The inverse-distance sum at Ga in GaBr from density matrices under an energy cap

GaBr has a bond of 2.40 Å, with z pointing from Ga to Br. Ĥ is the Coulomb Hamiltonian of 10 electrons (56 more are frozen) in 8 orbitals: 13σ² 14σ² 7π⁴ 15σ² of Hartree–Fock (RHF) in cc-pVTZ, and the 3 virtual combinations closest to the STO-3G space. Its rounded integrals define a finite-basis problem, not the continuum one. Energies are in mEh, with totals counted from E(RHF) = −4495.826 Eh. The Fock levels are 13σ −970 (92% on Br), 14σ −516 (52% on Ga), 7π −404 (96% on Br), 15σ −344 (66% on Ga), 8π 106 (96% on Ga) and 16σ 253 (76% on Ga). Percentages are uncertified weights of orbitals on atoms and, below, of vectors in excitations i → a of the RHF determinant (only the largest are listed).

ψ is the lowest of 328 ¹A₁ states (in C₂v), and A is the inverse-distance sum at Ga, Σ1/r over the active electrons, with r measured from the Ga nucleus (in a₀⁻¹). Operators are projected on these states. Enclose ⟨A⟩ in ψ by semidefinite programs over the 352 elements of the one- and two-electron density matrices, given the electron number N, the spin S and an upper bound U on the energy. Bounds are rounded outwards. Widths are taken from the printed bounds; other table entries, intermediate steps and diagnostics use unrounded values.

The one-electron matrix of A has the rounded eigenvalues 0.177, 0.214 (×2), 0.294, 0.478 (×2), 0.482, 0.54. Filling the unrounded ones from either end with 5 pairs gives A₋ = 2.75 ≤ A ≤ A₊ = 4.55. Shell by shell, RHF gives 2×0.2493 (13σ) + 2×0.3844 (14σ) + 4×0.2206 (7π) + 2×0.4002 (15σ) ≈ 2.950. Every state has ⟨O†O⟩ ≥ 0 for O ~ aa (D), a†a† (Q) and a†a (G), and ⟨O†O + OO†⟩ ≥ 0 for aaa (T1) and a†aa (T2). For O ~ a†a that keep its spin and spatial symmetry, the eigenstate ψ also obeys 8 Brillouin equations ⟨[Ĥ, O]⟩ = 0 (B) and, being the lowest, stability, ⟨[O†, [Ĥ, O]]⟩ ≥ 0 (St). So ⟨A⟩ lies between the extremes of A over all density matrices that pass these tests and have ⟨Ĥ⟩ ≤ U; no gap is needed. With U = −33.58, from full CI, verified dual solutions give these intervals, whose widths are in units of 0.00990, the distance from RHF's 2.95008 to the uncertified true 2.95998:
conditions | largest block | seconds | energy ≥ | ⟨A⟩ | width
D and occupations ≤ 2 | 16 | 0.11 | −2815 | [2.75, 4.02] | 130
DQ | 16 | 0.15 | −81 | [2.91, 3.23] | 32
DQG | 24 | 0.34 | −36.0 | [2.939, 2.985] | 4.6
DQG + B | 24 | 0.31 | −36.0 | [2.953, 2.972] | 1.9
DQG + T1 + T2 | 160 | 7.1 | −33.619 | [2.9572, 2.9629] | 0.58
DQG + T1 + T2 + B | 160 | 7.1 | −33.619 | [2.9589, 2.9612] | 0.23

B removes 59% of the DQG width. It cannot raise the energy bound, since the relaxed set is closed under orbital rotations. T1 and T2 take the distance from that bound to U from 2.42 to 0.039, for which a square-root law predicts a width of 0.046×√(0.039/2.42) ≈ 0.0058; it is 0.0057. Keeping occupations between 0 and 2, DQG + B gives [2.948, 2.977] without D, [2.951, 3.004] without Q and [2.95, 3.20] without G.

On states of this N and S, with the squares O†O sorted by O's spin, the DQG certificates read, with rounded multipliers, A − 2.939 ⪰ 0.00449(U − Ĥ) + squares, whose mean in ψ includes 54% from singlet G, 19% from singlet Q and 16% from triplet G; and 2.985 − A ⪰ 0.00501(U − Ĥ) + squares, whose mean in ψ includes 57% from singlet G, 21% from singlet Q and 15% from triplet G. DQG's extreme one-electron density matrices (uncertified) differ most in:
element | of A | at the minimum | in ψ | at the maximum
14σ–16σ | 0.087 | −0.029 | 0.026 | 0.074
7π–8π | 0.042 | −0.009 | 0.030 | 0.076
15σ–16σ | 0.047 | −0.045 | −0.013 | 0.015
13σ–16σ | 0.018 | −0.007 | 0.001 | 0.004
The minimum has |⟨[Ĥ, O]⟩| = 73 for the rotation of 14σ into 16σ, and a violated doublet T2 condition, led by a†(16σ) a(16σ) a(15σ). The maximum has |⟨[Ĥ, O]⟩| = 70 for the rotation of 14σ into 16σ, and a violated doublet T2 condition, led by a†(16σ) a(16σ) a(15σ).

Looser caps give these intervals, beside the extremes over genuine states under the same cap:
cap U | all ¹A₁ states (uncertified) | DQG | DQG + B | DQG + B + St
none | – | [2.75, 4.55] | [2.87, 4.51] | [2.91, 3.86]
0 (RHF) | [2.89, 3.05] | [2.88, 3.06] | [2.936, 3.014] | [2.938, 3.014]
−32.4 (CISD) | [2.944, 2.976] | [2.935, 2.990] | [2.951, 2.975] | [2.951, 2.975]
−33.58 (full CI) | [2.9585, 2.9615] | [2.939, 2.985] | [2.953, 2.972] | [2.953, 2.972]

Under the RHF and CISD caps, DQG + B gives a narrower interval than perfect knowledge of which density matrices belong to states would. With no cap, B and St leave 53% of DQG's interval, and B alone 91%. The RHF value, 2.95008, is first excluded by DQG + B, and DQG + T1 + T2 + B proves that correlation in this space raises ⟨A⟩ by 0.0088 to 0.0112 a₀⁻¹.